Consistent marginals for the spin-½ Heisenberg J₁–J₂ chain with a field along x and a three-spin term

Each site n ∈ ℤ has a spin Sₙ of length ½ (ħ = 1), and

H = Σₙ [Sₙ·Sₙ₊₁ + 1.5 Sₙ·Sₙ₊₂ − Sˣₙ + 0.5 (SˣₙSᶻₙ₊₁Sˣₙ₊₂ + SʸₙSᶻₙ₊₁Sʸₙ₊₂)].

Bound the ground-state energy per site, e, by requiring a cluster's density matrix to look translation invariant.

Gaps and percentages come from the printed, rounded numbers, unless stated otherwise.

On S₁S₂S₃, sharing each term equally among its copies gives

K = (1/2) (S₁·S₂ + S₂·S₃ + Sˣ₁Sᶻ₂Sˣ₃ + Sʸ₁Sᶻ₂Sʸ₃) + (3/2) S₁·S₃ − (1/3) (Sˣ₁ + Sˣ₂ + Sˣ₃),

whose translates add up to H. The lowest of the 8 levels of K is −4/3. So e ≥ −4/3 (bounds are verified and rounded outwards). Averaged over translations, the true state has the same reduced density matrix (marginal) on S₁S₂ and S₂S₃, and minimizing ⟨K⟩ under that condition raises the bound to −1.125. To see what matters, each row below requires one more operator to have the same mean on all its copies in the cluster. Each was picked for its gain and simplicity, from up to 13 tried at that step.

operator | copies' means in the previous optimal density matrix | e ≥ | part of the full gain so far
Sˣₙ | 0.00, 0.40, 0.00 | −1.25 | 40%
Sᶻₙ | 0.00, 0.50, 0.00 | −1.125 | 100%

The multipliers of these conditions add terms that cancel between translates. Rounded, they give the certificate

K′ = 0.5 S₁·S₂ + 0.5 S₂·S₃ + 1.5 S₁·S₃ − 0.5 Sˣ₁ − 0.5 Sˣ₃ + 0.5 (Sˣ₁Sᶻ₂Sˣ₃ + Sʸ₁Sᶻ₂Sʸ₃) − 0.125 Sᶻ₁ + 0.25 Sᶻ₂ − 0.125 Sᶻ₃.

The lowest of the 8 levels of K′ is −1.125. So e ≥ −1.125.

On S₁…S₅, equal shares give −1.000, and equal marginals on S₁…S₄ and S₂…S₅ give −0.814.

operator | copies' means in the previous optimal density matrix | e ≥ | part of the full gain so far | lost if only this row is dropped (from unrounded values)
Sˣₙ | 0.32, 0.01, −0.16, 0.01, 0.32 | −0.909 | 49% | 48%
Sₙ·Sₙ₊₂ | −0.48, −0.70, −0.48 | −0.866 | 72% | 32%
Sₙ·Sₙ₊₁ | −0.21, 0.04, 0.04, −0.21 | −0.831 | 91% | 20%
Sᶻₙ | −0.11, 0.10, 0.06, 0.10, −0.11 | −0.826 | 94% | 3%

Rounded, the multipliers of these conditions give

K″ = 0.16 S₁·S₂ + 0.34 S₂·S₃ + 0.34 S₃·S₄ + 0.16 S₄·S₅ + 0.72 S₁·S₃ + 0.06 S₂·S₄ + 0.72 S₃·S₅ − 0.14 Sˣ₁ − 0.06 Sˣ₂ − 0.6 Sˣ₃ − 0.06 Sˣ₄ − 0.14 Sˣ₅ + 0.16 (Sˣ₁Sᶻ₂Sˣ₃ + Sʸ₁Sᶻ₂Sʸ₃) + 0.18 (Sˣ₂Sᶻ₃Sˣ₄ + Sʸ₂Sᶻ₃Sʸ₄) + 0.16 (Sˣ₃Sᶻ₄Sˣ₅ + Sʸ₃Sᶻ₄Sʸ₅) − 0.02 Sᶻ₁ + 0.04 Sᶻ₂ − 0.04 Sᶻ₃ + 0.04 Sᶻ₄ − 0.02 Sᶻ₅.

The lowest of the 32 levels of K″ is −0.8298. So e ≥ −0.830. The last row's −0.826 uses the multipliers before rounding, and the full −0.814 uses all the conditions, in separate certificates.

Matrix-product states of bond dimension χ give e ≤ −0.587 (χ = 2), −0.699 (χ = 4), −0.712 (χ = 8), −0.719 (χ = 16) and −0.722 (χ = 32). The best product state found has −0.457, so the correlation energy is about 0.265. The table's three lower bounds impose no condition, equal means for the terms of H, and equal marginals. The gap from the third to −0.722 is given relative to the correlation energy.

cluster | states | no condition | terms of H | marginals | gap | time
S₁S₂S₃ | 8 | −4/3 | −1.25 | −1.125 | 152% | 0.02 s
S₁…S₄ | 16 | −1.157 | −1.137 | −1.12501 | 152% | 0.02 s
S₁…S₅ | 32 | −1.000 | −0.831 | −0.814 | 35% | 0.03 s
S₁…S₆ | 64 | −0.907 | −0.818 | −0.807 | 32% | 0.1 s
S₁…S₇ | 128 | −0.879 | −0.796 | −0.772 | 19% | 2 s

Hence −0.772 ≤ e ≤ −0.722. The lower bound comes from the marginals on S₁…S₇, by a separate certificate that is not printed. On S₁…S₇, operators outside H close 32% of the gap left at −0.796.

uncertified mean | optimum on 3 spins | on 7 | trial state
Sₙ·Sₙ₊₁ | 0.000 | −0.029 | −0.039
Sₙ·Sₙ₊₂ | −0.750 | −0.456 | −0.402
Sˣₙ | 0.000 | 0.050 | 0.071
SˣₙSᶻₙ₊₁Sˣₙ₊₂ + SʸₙSᶻₙ₊₁Sʸₙ₊₂ | 0.000 | −0.015 | −0.019
Sᶻₙ | 0.000 | 0.013 | 0.016

The optimum has entropy 1.00 bits on S₁S₂S₃ but 2.00 on S₁S₂, a drop that no translation-invariant state can have. On S₁…S₇ the drop is 0.46 bits.

With coefficient g on O = SˣₙSᶻₙ₊₁Sˣₙ₊₂ + SʸₙSᶻₙ₊₁Sʸₙ₊₂, equal marginals within S₁…S₆ and freshly optimized trial states with χ ≤ 16 give:

g | e ≥ | e ≤ | product state | gap | ⟨O⟩ at the optimum | in the trial state
0.25 | −0.805 | −0.716 | −0.457 | 34% | −0.007 | −0.009
0.5 | −0.807 | −0.719 | −0.457 | 34% | −0.014 | −0.018
0.75 | −0.812 | −0.725 | −0.458 | 33% | −0.021 | −0.027
1 | −0.818 | −0.733 | −0.458 | 31% | −0.029 | −0.037
1.5 | −0.836 | −0.757 | −0.460 | 27% | −0.041 | −0.057